Branching on symmetry in a 2-RDM bound: 7 electrons in 6 orbitals of the radical cation of 1,2,4-triazole

C₂H₃N₃⁺, the radical cation of 1,2,4-triazole (SMILES c1nc[nH]n1, with its heavy atoms numbered from the left). Bond lengths in Å: C1–N2 1.33; C1–N5 1.30. We keep 7 electrons in 6 localized ROHF/6-31G orbitals of the doublet, and freeze the other 28. Filled in the mean field: 1 = σ(C1–N5), 2 = sp(N5), 3 = π(C1–N2). Half filled: 4 = p(C3) − p(N5). Empty: 5 = π*(N2–C1–N5), 6 = σ*(C1–N5).

H = Σ h_pq E_pq + ½ Σ (pq|rs)(E_pq E_rs − δ_qr E_ps), where E_pq = a_p†a_q + b_p†b_q, and a and b annihilate up and down electrons. Our bounds are for this finite model, defined by these rounded integrals, with h_pq = h_qp, (pq|rs) = (qp|rs) = (rs|pq) and all others zero. Repulsion integrals under 10 were replaced by their mean field. All energies are in millihartree.
h11 = −4444, h22 = −3673, h33 = −2759, h44 = −3222, h55 = −2759, h66 = −2969, h12 = −118, h16 = 300, h26 = 80, h34 = 364, h35 = 114, h45 = 305
(11|11) = 830, (11|22) = 535, (11|33) = 370, (11|44) = 506, (11|55) = 488, (11|66) = 717, (22|22) = 798, (22|33) = 255, (22|44) = 494, (22|55) = 373, (22|66) = 509, (33|33) = 455, (33|44) = 323, (33|55) = 418, (33|66) = 376, (44|44) = 461, (44|55) = 387, (44|66) = 467, (55|55) = 481, (55|66) = 495, (66|66) = 683
(12|12) = 28, (13|13) = 17, (14|14) = 51, (15|15) = 20, (16|16) = 164, (24|24) = 49, (25|25) = 22, (26|26) = 32, (34|34) = 58, (35|35) = 96, (36|36) = 11, (45|45) = 89, (46|46) = 22, (56|56) = 33
(11|16) = −62, (11|26) = −41, (11|34) = −103, (11|35) = −61, (11|45) = −58, (22|12) = 34, (22|16) = −135, (22|26) = 18, (22|34) = −87, (22|45) = −146, (33|12) = −16, (33|16) = 43, (33|26) = −21, (33|34) = 28, (33|35) = 24, (33|45) = 62, (44|16) = −80, (44|34) = −48, (44|45) = −82, (55|12) = −10, (55|16) = 32, (55|26) = −25, (55|34) = −39, (55|35) = −41, (55|45) = 23, (66|12) = −10, (66|16) = −23, (66|26) = −34, (66|34) = −91, (66|35) = −71, (66|45) = −36
(12|16) = −20, (12|26) = −16, (12|45) = −15, (13|14) = −26, (13|56) = −21, (14|24) = 26, (14|25) = −20, (14|46) = −19, (14|56) = 32, (15|24) = −11, (15|36) = −13, (15|46) = 18, (16|26) = −17, (16|34) = 11, (16|35) = −47, (16|45) = 87, (23|24) = −11, (24|25) = −32, (24|46) = −13, (24|56) = 10, (25|56) = −11, (26|35) = 12, (26|45) = −13, (34|35) = 52, (34|45) = 31, (35|45) = −15, (36|46) = −10, (36|56) = −12

We want a narrow window on the energy E of the lowest doublet. Does symmetry help more than further positivity conditions? The variational 2-RDM (two-electron reduced density matrix) lower bound, or bootstrap, is a semidefinite program. Its unknowns are the one- and two-body moments (expectation values), and it minimizes ⟨H⟩ under conditions that the true state meets. The moments that it finds, the minimizer, need not be those of any state. They can be taken real, and averaged over spin rotations and the changes of orbitals' signs that leave H unchanged. For an open shell, averaging over rotations makes the program smaller but the bound weaker. We start with the sum rules ⟨N⟩ = 7, ⟨E_pq N⟩ = 7⟨E_pq⟩ and ⟨S²⟩ = ¾, and with ⟨O†O⟩ ≥ 0 for every O that removes two electrons (the P condition), adds two (Q) or moves one (G). Our plan from the start is to branch on a symmetry. In the first step we compare that with some cheap conditions, and then we set a target for the gap. At each later step we try further conditions, going on to larger ones, up to a limit, if none gains much. We shortlist them by their results, and from that list keep the cheapest that meets the target, or else the cheapest that gains at least three quarters as much as the best.

For orbital 1, say, α1 = a1†a1, β1 = b1†b1, α1′ = 1 − α1, n1 = E11, m1 = 2 − n1, q1 = n1 − 1, S1 is its spin, and z1, s1 and d1 project on zero, single and double occupation. A configuration lists the number of electrons in each orbital. The upper bound comes from a trial state, here the lowest doublet eigenvector, at −15897.059. Its main configurations, with their weights rounded down, are 222100 93.4%, 221200 2.1%, 221110 1.2%, 220120 1.0%, 220210 0.69%, 022102 0.32%. Numbers are computed in floating point unless they are called proved. Proved bounds are rounded outwards. Unproved energies and gains can be off by 1 in their last digit, as we round them so that they add up. Working uses the printed numbers, an expectation value given without working uses the unrounded moments, and a 0 may be a small number rounded.

Step 1. P, Q and G give −15908.865, which leaves a gap of 11.806. We show a few of the moments, rounded, in units of 10⁻⁴. We mostly pick ones that differ a lot from the trial state's, or that a test below depends on.
moment | meaning | trial state | minimizer
d5 | π*(N2–C1–N5) doubly occupied | 121 | 255
m2 | holes in sp(N5) | 47 | 200
q4 | excess electrons in orbital 4 | 264 | 429
S1·S5 | spin correlation of σ(C1–N5) and π*(N2–C1–N5) | 11 | 32
S3·S4 | spin correlation of π(C1–N2) and orbital 4 | −37 | 8
E53² | a pair from π(C1–N2) to π*(N2–C1–N5) | −2029 | −2388
E61E54 | electrons from σ(C1–N5) to σ*(C1–N5) and from orbital 4 to π*(N2–C1–N5) | −801 | −1037
Against the trial state, the minimizer changes the terms of H that move no electrons by +12.88. Among the others, it saves most on moving two electrons from σ(C1–N5) and orbital 4 to π*(N2–C1–N5) and σ*(C1–N5) (−4.91), then a pair from π(C1–N2) to π*(N2–C1–N5) (−3.45), then a pair from σ(C1–N5) to σ*(C1–N5) (−3.04).

To find the numbered tests, we scan thousands of simple inequalities at the minimizer, and pick a few that it breaks, favouring short ones with a large estimated gain. For contrast, we sometimes add one that it meets.

(1) The spin of σ(C1–N5) can couple to π*(N2–C1–N5) only while that holds one electron, and S1·S5 is −¾ in a singlet and ¼ in a triplet. So S1·S5 ≤ ¼ s5.
⟨¼ s5 − S1·S5⟩ = ¼(60) − 32 = −17, which is impossible. The trial state gives 55. Mixing in 17/72 ≈ 24% of the trial state would repair it, so alone it can close at most that much of the gap.

Erdahl's T1 condition is ⟨O†O + OO†⟩ ≥ 0 for any sum O of products of three annihilators. The three-body terms cancel. T2 is like T1, but for products of a creator followed by two annihilators. Braces limit O to some orbitals. Three sets in braces give the orbitals for each of O's three factors. Doublet or quartet limits O to that spin. We can ask that a few orbitals have a positive reduced density matrix, with only the electron numbers and spins that the other orbitals can complete. Its higher moments are new unknowns, shared with any other condition on those orbitals.
A condition's cost is its number of Lagrange multipliers: one for an equation or inequality, and r(r + 1)/2 for each spin block with r rows, which makes 2034 for P, Q and G. Its least eigenvalue is that of its matrix at the current minimizer, in the moments' units, with a row for each distinct product of operators. Its gain is the rise in the bound when we add it and solve again. A density matrix has a row for each allowed state. Higher moments are chosen to make the least eigenvalue as large as possible, even where kept conditions share them.
To search for good orbitals for a type of condition, we estimate the gains of many choices, solve with up to three of the most promising, and list the best. Other candidates may just take the orbitals of a numbered test. In all we solve with 9 conditions, and list 6.
condition | cost | least eigenvalue | gain
(1) alone | 1 | – | 0.172
density matrix of {1,5} | 15 | −8.3 | 0.217
T1 on {3,4,5} | 37 | −75 | 1.996
density matrix of {3,4,5} | 104 | −12 | 2.888
quartet T1 | 210 | −26 | 1.064
quartet T2 on {3,4,5}†{1,4,5,6}{3,4,5,6} | 465 | −82 | 2.002

Now consider symmetry. Every term of H changes the number of electrons in {1,2,6} by an even amount, so an eigenstate can be taken to have a definite parity there, which is that of the number of singly occupied orbitals.
{1,2,6} is even in the trial state, which requires four inequalities. The minimizer does worst on s1 − s2 + s6 ≥ 0, with ⟨s1 − s2 + s6⟩ = 82 − 140 + 58 = 0, which passes this test.

We can add the density matrix of such a set with both parities, or branch: solve once with only its even states and once with only its odd ones, and take the lower of the two bounds.
orbitals | both parities | even | odd | gain
{1,2,6} | −15907.719 | −15907.233 | −15833.206 | 1.632
As planned, we branch on {1,2,6}, which gains less than the best of the conditions above, even though we put a low cap on their cost. The density matrix with both parities already gives 1.146 of that gain. Adding all of T1 instead would gain 8.326 at a cost of 2695. The odd branch is already above the trial state, so only the even one needs more work, and its gap is 10.174. We set a target of 1.5. From now on, a density matrix keeps only the states that can occur in that branch.

Step 2.
moment | meaning | trial state | minimizer
d5 | π*(N2–C1–N5) doubly occupied | 121 | 241
z1 | σ(C1–N5) empty | 36 | 55
m3n5 | holes in π(C1–N2) times electrons in π*(N2–C1–N5) | 743 | 997
S3·S4 | spin correlation of π(C1–N2) and orbital 4 | −37 | 15
E61E54 | electrons from σ(C1–N5) to σ*(C1–N5) and from orbital 4 to π*(N2–C1–N5) | −801 | −1044

(2) This tests the amplitude for moving an electron from π(C1–N2) to π*(N2–C1–N5) with the T1 operators u = a3b3a5, v = a3a5b5 and w = a3a4b4, writing (u,v) for ⟨u†v + vu†⟩.
(u,u) = ⟨α3β3α5 + α3′β3′α5′⟩ = ⟨½ n5 + z3 − ½ m3n5⟩ = ½(549) + 247 − ½(997) = 23
(v,v) = ⟨α3α5β5 + α3′α5′β5′⟩ = ⟨½ m3 + d5 − ½ m3n5⟩ = ½(826) + 241 − ½(997) = 155.5
(w,w) = ⟨α3α4β4 + α3′α4′β4′⟩ = ⟨½ + ½ q4 − ½ s4 − ½ m3q4⟩ = 5000 + ½(346) − ½(9641) − ½(327) = 189
(u,v) = ⟨b5†b3α3′ − b5†b3α5⟩ = ⟨−½ E53n5 + ½ E53m3⟩ = −½(49) + ½(194) = 72.5
(u,w) = ⟨−a5†b3†b4a4⟩ = ⟨−½ E34E54⟩ = −½(−18) = 9
(v,w) = ⟨a5†b5†b4a4⟩ = ⟨½ E54²⟩ = ½(−276) = −138
For O = 3u − 2v − w, (O,O) = 9(23) + 4(155.5) + 189 − 12(72.5) − 6(9) + 4(−138) = −458, which is impossible. The trial state gives 302.

(3) While π(C1–N2) holds one electron, the other orbitals have spin 0 or 1, to make ½ in all. Then S3·S = ½(S² + S3² − (S − S3)²) is ¾ or −¼. So S3·S ≤ ¾ s3.
⟨S3·S⟩ = ⟨¾ s3 + S1·S3 + S2·S3 + S3·S4 + S3·S5 + S3·S6⟩ = ¾(333) + (−17) + 0 + 15 + 3 + 26 ≈ 277
⟨¾ s3 − S3·S⟩ = ¾(333) − 277 = −27.25, which is impossible. The trial state gives 26. So alone it can close at most 27.25/53.25 ≈ 51% of the gap.

(4) W = 3 S1·S6 − 5 S1·S5 vanishes unless σ(C1–N5) has an unpaired electron. If only orbital 6 has one too, W ≥ −9/4, and if only 5 has, W ≥ −5/4. If both have, W is −½ in the quartet and −3 or 4 in the doublets. So W ≥ −3 s1.
⟨3 s1 + 3 S1·S6 − 5 S1·S5⟩ = 3(65) + 3(−44) − 5(29) = −82, which is impossible. The trial state gives 35.

We solve with 20 conditions, and list 11.
condition | cost | least eigenvalue | gain
(3) alone | 1 | – | 0.155
(3) for every choice of orbitals | 6 | – | 0.155
(2) with any coefficients | 6 | −36 | 0.450
T1 on {3,4,5} | 37 | −72 | 1.822
density matrix of {3,4,5} | 49 | −44 | 2.932
density matrix of {1,5,6} | 99 | −2.2 | 0.999
(4) for every choice of orbitals | 120 | – | 0.372
doublet T2 on {3,5}†{3,5}{3,4,5} | 136 | −111 | 1.223
T2 on {3,4,5} | 423 | −130 | 2.241
T1 on {1,2,6}{3,4,5}{3,4,5} | 423 | −78 | 3.698
quartet T2 on {3,4,5}†{1,4,5,6}{3,4,5,6} | 465 | −76 | 1.857
We keep the density matrix of {3,4,5}, and the gap falls to 7.242.

Step 3.
moment | meaning | trial state | minimizer
d6 | σ*(C1–N5) doubly occupied | 41 | 65
m3n6 | holes in π(C1–N2) times electrons in σ*(C1–N5) | 35 | 163
n5n6 | electrons in π*(N2–C1–N5) times electrons in σ*(C1–N5) | 61 | 223
S5·S6 | spin correlation of π*(N2–C1–N5) and σ*(C1–N5) | −17 | −32
E51E64 | electrons from σ(C1–N5) to π*(N2–C1–N5) and from orbital 4 to σ*(C1–N5) | 188 | −61

(5) The spin of σ*(C1–N5) can't pair fully with σ(C1–N5) and π*(N2–C1–N5) at once. They have spin j ≤ 1, and its product with a spin ½ is at least −(j + 1)/2. So S6·(S1 + S5) ≥ −s6.
⟨s6 + S1·S6 + S5·S6⟩ = 57 + (−37) + (−32) = −12, which is impossible. The trial state gives 14.8. So alone it can close at most 12/26.8 ≈ 45% of the gap.

T2′ extends T2 by letting each of its two squares add its own single annihilators, on any of the same orbitals, to O.
We solve with 16 conditions, and list 8.
condition | cost | least eigenvalue | gain
(5) alone | 1 | – | 0.080
T2′ on {1,5} | 81 | −13 | 0.037
density matrix of {1,5,6} | 99 | −2.2 | 1.150
quartet T2 on {1,3,4,5,6}†{1,6}{5,6} | 120 | −18 | 1.097
doublet T2 on {3,4,5}†{6}{1,2,6} | 120 | −29 | 1.173
T2 on {3,4,5}†{6}{1,2,6} | 141 | −29 | 1.199
T1 on {1,2,6}{3,4,5}{3,4,5} | 423 | −42 | 1.814
T1 on {1}{2,3,4,5,6}{1,2,3,4,5,6} | 520 | −30 | 1.931
We keep T1 on {1,2,6}{3,4,5}{3,4,5}, and the gap falls to 5.428.

Step 4. The unit is now 10⁻⁵.
moment | meaning | trial state | minimizer
z1 | σ(C1–N5) empty | 359 | 566
m1m2 | holes in σ(C1–N5) times holes in sp(N5) | 62 | 800
m2n6 | holes in sp(N5) times electrons in σ*(C1–N5) | 229 | 1019
S1·S5 | spin correlation of σ(C1–N5) and π*(N2–C1–N5) | 109 | 240
E61E54 | electrons from σ(C1–N5) to σ*(C1–N5) and from orbital 4 to π*(N2–C1–N5) | −8006 | −9270
Against the trial state, the minimizer changes the terms of H that move no electrons by +6.10. Among the others, it saves most on moving two electrons from σ(C1–N5) and orbital 4 to π*(N2–C1–N5) and σ*(C1–N5) (−2.61), then a pair from σ(C1–N5) to σ*(C1–N5) (−2.48), then an electron from σ(C1–N5) to σ*(C1–N5) (−1.07).

(6) W = 2 S1·S6 − S1·S5 vanishes unless σ(C1–N5) has an unpaired electron. If only orbital 6 has one too, W ≥ −3/2, and if only 5 has, W ≥ −¼. If both have, W is ¼ in the quartet and −¼ ± ½√7 in the doublets. So, rounding down, W ≥ −(13/8) s1.
⟨(13/8) s1 + 2 S1·S6 − S1·S5⟩ = (13/8)(474) + 2(−327) − 240 ≈ −124, which is impossible. The trial state gives 257. So alone it can close at most 124/381 ≈ 33% of the gap.

(7) Let T = S1 + S2 + S6, the spin of σ(C1–N5), sp(N5) and σ*(C1–N5), and X = s6 − s1 − s2. If just 6 is singly occupied, X = 1 and a spin is left over, so T² ≥ ¾. Otherwise X ≤ 0. So T² ≥ ¾X.
⟨T² − ¾X⟩ = ⟨(3/2) s1 + (3/2) s2 + 2 S1·S2 + 2 S1·S6 + 2 S2·S6⟩ = (3/2)(474) + (3/2)(94) + 2(−27) + 2(−327) + 2(−41) = 62, so it holds. The trial state gives 351.

We solve with 17 conditions, and list 8.
condition | cost | least eigenvalue | gain
(6) alone | 1 | – | 0.087
(7) alone | 1 | – | 0.000
T1 on {1,4,5,6} | 220 | −200 | 0.602
doublet T2 on {1,6}†{1,6}{3,4,5} | 300 | −267 | 1.161
T2 on {1,6}†{1,6}{3,4,5} | 378 | −267 | 1.175
T1 on {1,2,6}{1,2,6}{3,4,5} | 423 | −311 | 1.555
T2′ on {1,5,6}†{1,4}{4,6} | 480 | −291 | 0.649
T1 on {1}{2,3,4,5,6}{1,2,3,4,5,6} | 520 | −209 | 1.185
We keep T2 on {1,6}†{1,6}{3,4,5}, and the gap falls to 4.253.

Step 5. The unit is now 10⁻⁴.
moment | meaning | trial state | minimizer
m1m2 | holes in σ(C1–N5) times holes in sp(N5) | 6 | 64
m1n6 | holes in σ(C1–N5) times electrons in σ*(C1–N5) | 201 | 251
m2n6 | holes in sp(N5) times electrons in σ*(C1–N5) | 23 | 94
E31² | a pair from σ(C1–N5) to π(C1–N2) | 26 | 85
E61E54 | electrons from σ(C1–N5) to σ*(C1–N5) and from orbital 4 to π*(N2–C1–N5) | −801 | −919

(8) This tests the amplitude for moving a pair from σ(C1–N5) to π(C1–N2) with the T1 operators u = a1b1a6, v = a1b2a6, w = b1a2a6 and x = a3b3a6.
(u,u) = ⟨α1β1α6 + α1′β1′α6′⟩ = ⟨½ n6 + z1 − ½ m1n6⟩ = 8
(v,v) = ⟨α1β2α6 + α1′β2′α6′⟩ = ⟨½ n6 + ¼ m1m2 − ¼ m1n6 − ¼ m2n6 − ⅓ S1·S2 + ⅓ S1·S6 − ⅓ S2·S6⟩ = 10
(w,w) = ⟨β1α2α6 + β1′α2′α6′⟩ = ⟨½ n6 + ¼ m1m2 − ¼ m1n6 − ¼ m2n6 − ⅓ S1·S2 − ⅓ S1·S6 + ⅓ S2·S6⟩ = 28
(x,x) = ⟨α3β3α6 + α3′β3′α6′⟩ = ⟨½ n6 + z3 − ½ m3n6⟩ = 233
(u,v) = ⟨−b2†b1α1′ + b2†b1α6⟩ = ⟨−½ E21m1 + ⅓ E21n6 + ⅙ E61E26⟩ = 2
(u,w) = ⟨a2†a1β1′ − a2†a1α6⟩ = ⟨½ E21m1 − ⅙ E21n6 + ⅙ E61E26⟩ = −12
(u,x) = ⟨a3†b3†b1a1⟩ = ⟨½ E31²⟩ = 42
(v,w) = ⟨−a1†b2†b1a2⟩ = ⟨⅔ S1·S2⟩ = −3
(v,x) = ⟨a3†b3†b2a1⟩ = ⟨½ E31E32⟩ = −26
(w,x) = ⟨−a3†b3†b1a2⟩ = ⟨−½ E31E32⟩ = 26
For O = 5u − 2v + 2w − x, (O,O) = 25(8) + 4(10) + 4(28) + 233 − 20(2) + 20(−12) − 10(42) − 8(−3) + 4(−26) − 4(26) = −299, which is impossible. The trial state gives 202.

We solve with 26 conditions, and list 12.
condition | cost | least eigenvalue | gain
T1 on {6}{1,3}{1,2,3} | 42 | −9.7 | 0.199
T2′ on {2,3} | 81 | −0.20 | 0.000
density matrix of {1,2,4,6} | 230 | −1.0 | 0.735
quartet T2 on {1,2,3,4,5}†{1,5,6}{2,5,6} | 465 | −13 | 0.286
T1 on {1,6}{1,2,5}{2,4,5,6} | 480 | −13 | 0.488
T2 on {1,3,5,6}†{6}{1,2,3,6} | 484 | −15 | 0.236
T2′ on {3,4,6}†{6}{1,2,5} | 510 | −14 | 0.191
T1 on {1,2,4,5,6} | 875 | −25 | 0.789
quartet T2 on {1,2,3,5,6}†{1,6}{2,3,4,5,6} | 1035 | −19 | 0.510
T2 on {1,2,3,6}†{4,6}{1,2,4} | 1200 | −11 | 0.239
all of T1 | 2695 | −31 | 1.721
T2′ on {1,2,3,5,6}†{4,6}{1,2,4,6} | 2953 | −15 | 0.587
We keep all of T1, and the gap falls to 2.532.

Step 6.
moment | meaning | trial state | minimizer
m2 | holes in sp(N5) | 47 | 79
z2 | sp(N5) empty | 17 | 28
m3n6 | holes in π(C1–N2) times electrons in σ*(C1–N5) | 35 | 91
S2·S3 | spin correlation of sp(N5) and π(C1–N2) | 0 | 9
E61E54 | electrons from σ(C1–N5) to σ*(C1–N5) and from orbital 4 to π*(N2–C1–N5) | −801 | −878

(9) The spin of π(C1–N2) can couple to sp(N5) only while that holds one electron. So S2·S3 ≤ ¼ s2.
⟨¼ s2 − S2·S3⟩ = ¼(22) − 9 = −3.5, which is impossible. The trial state gives 3.4. So alone it can close at most 3.5/6.9 ≈ 51% of the gap.

We solve with 15 conditions, and list 10.
condition | cost | least eigenvalue | gain
(9) alone | 1 | – | 0.021
density matrix of {1,2,3,4} | 677 | −0.36 | 0.121
quartet T2 on {1,2,3,4,5,6}†{1,4,5,6}{2,4,5,6} | 1830 | −3.6 | 0.126
quartet T2 on {1,3,4,5,6}†{1,3,4,5,6}{2,3,4,5,6} | 2850 | −3.7 | 0.111
T2′ on {1,2,3,4} | 2928 | −8.7 | 0.055
doublet T2 on {1,2,6}†{1,3,4}{2,3,4,5,6} | 3081 | −8.5 | 0.105
doublet T2 on {1,2,4,5,6}†{1,4,5,6}{1,2,4,5,6} | 7260 | −8.2 | 0.212
T2′ on {1,3,4,5,6} | 10455 | −12 | 0.595
all of T2 | 27531 | −20 | 1.351
all of T2′ | 30201 | −35 | 2.261
We keep all of T2, and the gap falls to 1.181.

That meets the target. Without branching, the same additions and the density matrix of {1,2,6} with both parities would leave 1.501. For comparison, the even branch would leave 2.752 with all of T1 at a cost of 2695, or 0.348 with all of T2′ at a cost of 30201.

For the member of the multiplet with Sz = S, which S₊ annihilates, instead of the average over rotations, P, Q and G alone would cost 5772 and leave an energy gap of 3.820.

For the conditions that we kept, the Lagrange multipliers write H as a constant plus terms with nonnegative expectation values (a sum-of-squares certificate, too long to print). Rounding them and the trial state, checking in exact arithmetic and rounding the result outwards proves that the odd branch is at least −15833.206, and that −15898.240 ≤ E ≤ −15897.059.
Evaluating the certificate in the trial state shows where the remaining gap is, rounded so as to add up: 0.030 in P, 0.087 in Q, 0.229 in G, 0.040 in the density matrix of {1,2,6}, 0.081 in the density matrix of {3,4,5}, 0.059 in all of T1 and 0.655 in all of T2. The other conditions have under 0.001 each.